Relaxation rate of a facilitated spin chain with a softened constraint

In equilibrium the sites of an infinite chain independently hold 0 or 1, with probabilities 9/25 and 16/25. Site i is redrawn at rate 1 if all of {i + 1, i + 2} are 1, and at rate 1/100 otherwise. Bound the generator's gap Δ.

All bounds are rounded outwards (lower ones down, upper ones up). The percentage width comes from the printed bounds, as does the percentage after “at least”, which is rounded down.

Minus the generator is H = Σhᵢ, where hᵢ = g(1 − average over site i), and the rate g depends on the context, which is written with a dot for that site. Comparison with independent sites gives Δ ≥ 1/100.

On 2 free sites (in parentheses) between fixed ones, the nonzero blocks of H are
(00,01,10,11)00 (and 1 more with this spectrum): [[32,−16,−16,0], [−9,25,0,−16], [−9,0,25,−16], [0,−9,−9,18]]/2500, eigenvalues 0, 1/100 (×2), 1/50
(00,01,10,11)10: [[32,−16,−16,0], [−9,1609,0,−1600], [−9,0,25,−16], [0,−900,−9,909]]/2500, eigenvalues 0, 1/100, 0.0164, 1.00
(00,01,10,11)11: [[1616,−1600,−16,0], [−900,2500,0,−1600], [−9,0,1609,−1600], [0,−900,−900,1800]]/2500, characteristic polynomial x(x − 1)(2500x² − 5025x + 1634), eigenvalues 0, 0.408, 1, 1.60

On 3 free sites, the slowest blocks of H are
(000,001,010,011,100,101,110,111)00 (and 1 more with this spectrum): [[48,−16,−16,0,−16,0,0,0], [−9,41,0,−16,0,−16,0,0], [−9,0,41,−16,0,0,−16,0], [0,−9,−9,1618,0,0,0,−1600], [−9,0,0,0,41,−16,−16,0], [0,−9,0,0,−9,34,0,−16], [0,0,−9,0,−9,0,34,−16], [0,0,0,−900,0,−9,−9,918]]/2500, eigenvalues 0, 1/100 (×2), 0.0144, 1/50 (×2), 0.0283, …
(000,001,010,011,100,101,110,111)10: [[48,−16,−16,0,−16,0,0,0], [−9,1625,0,−1600,0,−16,0,0], [−9,0,41,−16,0,0,−16,0], [0,−900,−9,2509,0,0,0,−1600], [−9,0,0,0,41,−16,−16,0], [0,−9,0,0,−9,1618,0,−1600], [0,0,−9,0,−9,0,34,−16], [0,0,0,−900,0,−900,−9,1809]]/2500, eigenvalues 0, 1/100, 0.0164, 0.0164, 0.0264, …

Upper bounds. A test function Σₓe^(ikx)uₓ gives Δ ≤ f/S, its Dirichlet form over its variance, per site. Below, [w] is 1 where the string w occurs and 0 elsewhere. For u = [00000] at k = 0, f sums probability × rate × |change|² over one direction of each move that contributes: 0000(1→0)0000 0.000181 × 9/2500 × 25; 0000(1→0)0001 0.000321 × 9/2500 × 16; 0000(1→0)001 0.000892 × 9/2500 × 9; 0000(1→0)01 0.00248 × 9/2500 × 4; 0000(1→0)10 0.00248 × 9/2500 × 1; 0000(1→0)11 0.00440 × 9/25 × 1; 1000(1→0)0000 0.000321 × 9/2500 × 16; 1000(1→0)0001 0.000571 × 9/2500 × 9; 1000(1→0)001 0.00159 × 9/2500 × 4; 1000(1→0)01 0.00440 × 9/2500 × 1; 100(1→0)0000 0.000892 × 9/2500 × 9; 100(1→0)0001 0.00159 × 9/2500 × 4; 100(1→0)001 0.00440 × 9/2500 × 1; 10(1→0)0000 0.00248 × 9/2500 × 4; 10(1→0)0001 0.00440 × 9/2500 × 1; 1(1→0)0000 0.00688 × 9/2500 × 1. S is the Fourier sum of the covariances at all distances, and both come from unrounded values. The best few distinct bounds from each length of string, with k the best multiple of π/2 or π/3 for each u:
u | mean | covariance at distance 0, 1, … | k | S | f | Δ ≤
[0] | 9/25 | 144/625 | 0 | 144/625 | 0.0957 | 0.416
[00] | 81/625 | 0.113, 0.0299 | 0 | 0.1725 | 0.03589 | 0.209
[10] | 144/625 | 0.177, −0.0531 | π | 0.2835 | 0.06316 | 0.223
[000] | 729/15625 | 0.0445, 0.0146, 0.00387 | 0 | 0.0815 | 0.0135 | 0.166
[010] | 0.0829 | 0.0761, −0.00688, 0.0122 | π | 0.114 | 0.0231 | 0.203
[0000] | 0.0168 | 0.0165, 0.00576, 0.00189, 0.000502 | 0 | 0.03284 | 0.005087 | 0.155
[00000] | 0.00605 | 0.00601, 0.00214, 0.000747, 0.000246, … | 0 | 0.0124 | 0.00191 | 0.155
[000000] | 0.00218 | 0.00217, 0.000779, 0.000277, 0.0000968, … | 0 | 0.00456 | 0.000718 | 0.158
Optimizing u on 2, 3, 7, 9 sites (2, 4, 64, 256 parameters, 0.8 s) gives Δ ≤ 0.208, 0.153, 0.0802, 0.0713.

Lower bounds. Let εₘ be the least nonzero level of m consecutive terms with the worst fixed boundary. Terms more than 2 apart commute, so their products are ≥ 0, and ‖h‖ ≤ 1. Squaring the block and adding its translates, as Knabe did, then gives Δ ≥ (mεₘ − 2²)/(m − 2), which no length below makes positive. More flexibly, a semidefinite program makes Σᵢⱼhᵢhⱼ/(m − |i − j|) − γΣhᵢ/m + Y⊗1 − 1⊗Y ≥ 0 on the block, where Y acts on the excited states of m − 1 terms, within each class of strings that they connect. Over all translates Y cancels and only distant products are missing, so H² ≥ γH and Δ ≥ γ.
m | largest matrix | εₘ ≥ | that boundary | unknowns in Y | γ | seconds
3 | 8 | 1/100 | …00 | 24 | fails (≈ −0.37) | 0.02
4 | 16 | 1/100 | …00 | 112 | fails (≈ −0.10) | 0.02
5 | 32 | 1/100 | …00 | 480 | 0.00179 | 0.2
6 | 64 | 1/100 | …00 | 1984 | 0.0230 | 3
7 | 128 | 0.0099999 | …00 | 8064 | 0.0328 | 104
8 | 256 | 0.0099999 | …00 | – | not run | 0.1

What mattered at m = 6. Each version of that inequality is limited by a worst block state (uncertified), whose products at distance 0, 1, … add up to about the best γ, in units of its energy. With Y = 0 it has 28, 13, 27, 17, 9, 6% of its energy on successive terms, whereas Y forces equal shares.
version | % of its energy in the leading contexts | products by distance | γ
Y = 0 | ·11: 87, ·10: 6, ·00: 4, ·01: 3 | 0.871, −0.389, −0.717, 0.081, 0.029, 0.009 | none
no products beyond distance 2 | ·11: 75, ·10: 14, ·00: 6, ·01: 5 | 0.750, −0.295, −0.606 | none
full | ·11: 54, ·10: 26, ·00: 14, ·01: 6 | 0.5460, −0.2295, −0.3650, 0.0461, 0.0194, 0.0060 | 0.0230

So 0.0328 ≤ Δ ≤ 0.0713, a width of 54% of the upper bound. The level ε₈ ≤ 0.0100001, with ≈0, ≈0, ≈0, ≈0, ≈0, ≈0, 40, 60% of its energy on successive terms (averaged over its degenerate states), lies at least 69% below Δ: the ends put it inside the bulk gap.